Critical couplings of the tail 1/r⁶ with interior r, from Birman–Schwinger traces

In the continuum in three dimensions, H = −∇² − g v(r) (ħ = 1, mass ½), with v(r) = r for r < 1 and v(r) = 1/r⁶ beyond. Bound states with ℓ = 0 appear at couplings g₁ < g₂ < …. Bound the first two from the sums Tₙ = Σⱼ gⱼ⁻ⁿ, then repeat for ℓ = 1 and for ℓ = 2.

Bounds are rounded outwards (lower ones down, upper ones up). Percentages come from the printed numbers.

At zero energy and r < 1 the radial function is f, with f″ + 2f′/r = −g v f and f(0) = 1, and for r > 1 the decaying radial function is h/r, with h″ = −g v h and h(∞) = 1. They match when the Jost function D(g) = f h + (f′h − f h′), at r = 1, vanishes. In f = Σ(−g)ⁿfₙ and h = Σ(−g)ⁿhₙ, each order multiplies by v and then turns r^p into r^(p+2)/((p + 2)(p + 3)) inside, and r^(−p) into r^(2−p)/((p − 2)(p − 1)) outside. With D = Σ(−g)ⁿdₙ:

f₁ = r³/12 and h₁ = 1/(20r⁴), so at r = 1, f₁ = 1/12, f₁′ = 1/4, h₁′ = −1/5
d₁ = 1/3 + 1/4 = 7/12 ≈ 0.5833333
f₂ = r⁶/504 and h₂ = 1/(1440r⁸), so at r = 1, f₂ = 1/504, f₂′ = 1/84, h₂′ = −1/180
d₂ = 1/72 + 1/30 + 1/160 = 77/1440 ≈ 0.05347222
f₃ = r⁹/45360 and h₃ = 1/(224640r¹²), so at r = 1, f₃ = 1/45360, f₃′ = 1/5040, h₃′ = −1/18720
d₃ = 1/4536 + 11/10080 + 1/1440 + 1/17280 = 107/51840 ≈ 0.002064043
d₄ = 7141/161740800

Decimals are shown rounded, and later steps use unrounded values. D is the determinant Π(1 − g/gⱼ) of a positive kernel, so T₁ = d₁, T₂ = d₁T₁ − 2d₂, and so on by Newton's identities:

T₂ = 49/144 − 77/720 = 7/30 ≈ 0.2333333
T₃ = 49/360 − 539/17280 + 107/17280 = 1/9 ≈ 0.1111111
T₄ = 7/108 − 539/43200 + 749/622080 − 7141/40435200 = 111/2080 ≈ 0.05336538

Positivity means Tₙ^(−1/n) < g₁ < Tₙ₋₁/Tₙ. By Bonferroni's inequalities, the first zero of D cut off at order n is a lower bound for odd n and an upper one for even n. A validated node count gives 2.0806169 < g₁ < 2.0806170, and brackets give each printed bound's relative error, from the middle of that interval.

n | Tₙ^(−1/n) | Tₙ₋₁/Tₙ | zero at order n
1 | 1.71 (18%) | none | 1.71 (18%)
2 | 2.070 (0.51%) | 2.50 (20%) | 2.131 (2.4%)
3 | 2.08008 (0.026%) | 2.100 (0.93%) | 2.0785 (0.10%)
4 | 2.080583 (0.0016%) | 2.0821 (0.071%) | 2.080677 (0.0029%)

Four traces also define a 2×2 Ritz problem, (T₁ − gT₂)(T₃ − gT₄) = (T₂ − gT₃)², or g² − (17535/358)g + 17472/179 = 0. Its roots G₁ ≈ 2.08125 and G₂ ≈ 46.899 give g₁ ≤ 2.08125, 2.3 times closer than T₃/T₄, and g₂ ≤ 46.9. Taking G₂⁻⁴ ≈ 2.07×10⁻⁷ out of T₄ gives g₁ ≥ 2.080585, barely above 2.080583. Taking G₁⁻² ≈ 0.23086 out of T₂ gives g₂ ≥ 20.1, which is 14% below the node count's g₂ ≈ 23.396.

For ℓ = 1, the divisors are (p + 2)(p + 5) and (p − 2)(p + 1), and D = f h + (f′h − f h′)/3:
f₁ = r³/18 and h₁ = 1/(28r⁴), so at r = 1, f₁ = 1/18, f₁′ = 1/6, h₁′ = −1/7
d₁ = 1/9 + 1/12 = 7/36 ≈ 0.1944444
f₂ = r⁶/972 and h₂ = 1/(2464r⁸), so at r = 1, f₂ = 1/972, f₂′ = 1/162, h₂′ = −1/308
d₂ = 1/324 + 5/756 + 1/672 = 29/2592 ≈ 0.01118827
f₃ = r⁹/104976 and h₃ = 1/(443520r¹²), so at r = 1, f₃ = 1/104976, f₃′ = 1/11664, h₃′ = −1/36960
d₃ = 1/26244 + 13/81648 + 1/9504 + 1/88704 = 2899/9237888 ≈ 0.0003138163
d₄ = 34877/6651279360
T₂ = 49/1296 − 29/1296 = 5/324 ≈ 0.01543210
T₃ = 35/11664 − 203/93312 + 2899/3079296 = 85/48114 ≈ 0.001766638
T₄ = 595/1732104 − 145/839808 + 20293/332563968 − 34877/1662819840 = 3653/17321040 ≈ 0.0002108996
Then g² − (2545587/24745)g + 3902580/4949 = 0, so 8.2982 ≤ g₁ ≤ 8.342 and, from T₂, 30.6 ≤ g₂ ≤ 94.6.

For ℓ = 2, the divisors are (p + 2)(p + 7) and (p − 2)(p + 3), and D = f h + (f′h − f h′)/5:
f₁ = r³/24 and h₁ = 1/(36r⁴), so at r = 1, f₁ = 1/24, f₁′ = 1/8, h₁′ = −1/9
d₁ = 1/15 + 1/20 = 7/60 ≈ 0.1166667
f₂ = r⁶/1584 and h₂ = 1/(3744r⁸), so at r = 1, f₂ = 1/1584, f₂′ = 1/264, h₂′ = −1/468
d₂ = 1/720 + 1/360 + 1/1440 = 7/1440 ≈ 0.004861111
f₃ = r⁹/199584 and h₃ = 1/(763776r¹²), so at r = 1, f₃ = 1/199584, f₃′ = 1/22176, h₃′ = −1/63648
d₃ = 1/71280 + 1/19008 + 1/28080 + 1/224640 = 791/7413120 ≈ 0.0001067027
d₄ = 8831/6049105920
T₂ = 49/3600 − 7/720 = 7/1800 ≈ 0.003888889
T₃ = 49/108000 − 49/86400 + 791/2471040 = 133/643500 ≈ 0.0002066822
T₄ = 931/38610000 − 49/2592000 + 5537/444787200 − 8831/1512276480 ≈ 0.00001181771
Then g² − (13322166/75077)g + 2774.326 = 0, so 17.056 ≤ g₁ ≤ 17.33 and, from T₂, 42.3 ≤ g₂ ≤ 161.

In these two cases node counts give g₁ ≈ 8.3027 and 17.092, and g₂ ≈ 39.044 and 57.495, so g₂/g₁ goes from 11.2 to 4.70 and 3.36. Bargmann's 1/T₁ now falls short of g₁ by 38% and 50%, and T₂^(−1/2) by 3.0% and 6.2%. Since 17.33 < 20.1, the first ℓ = 2 level binds before the second ℓ = 0 level.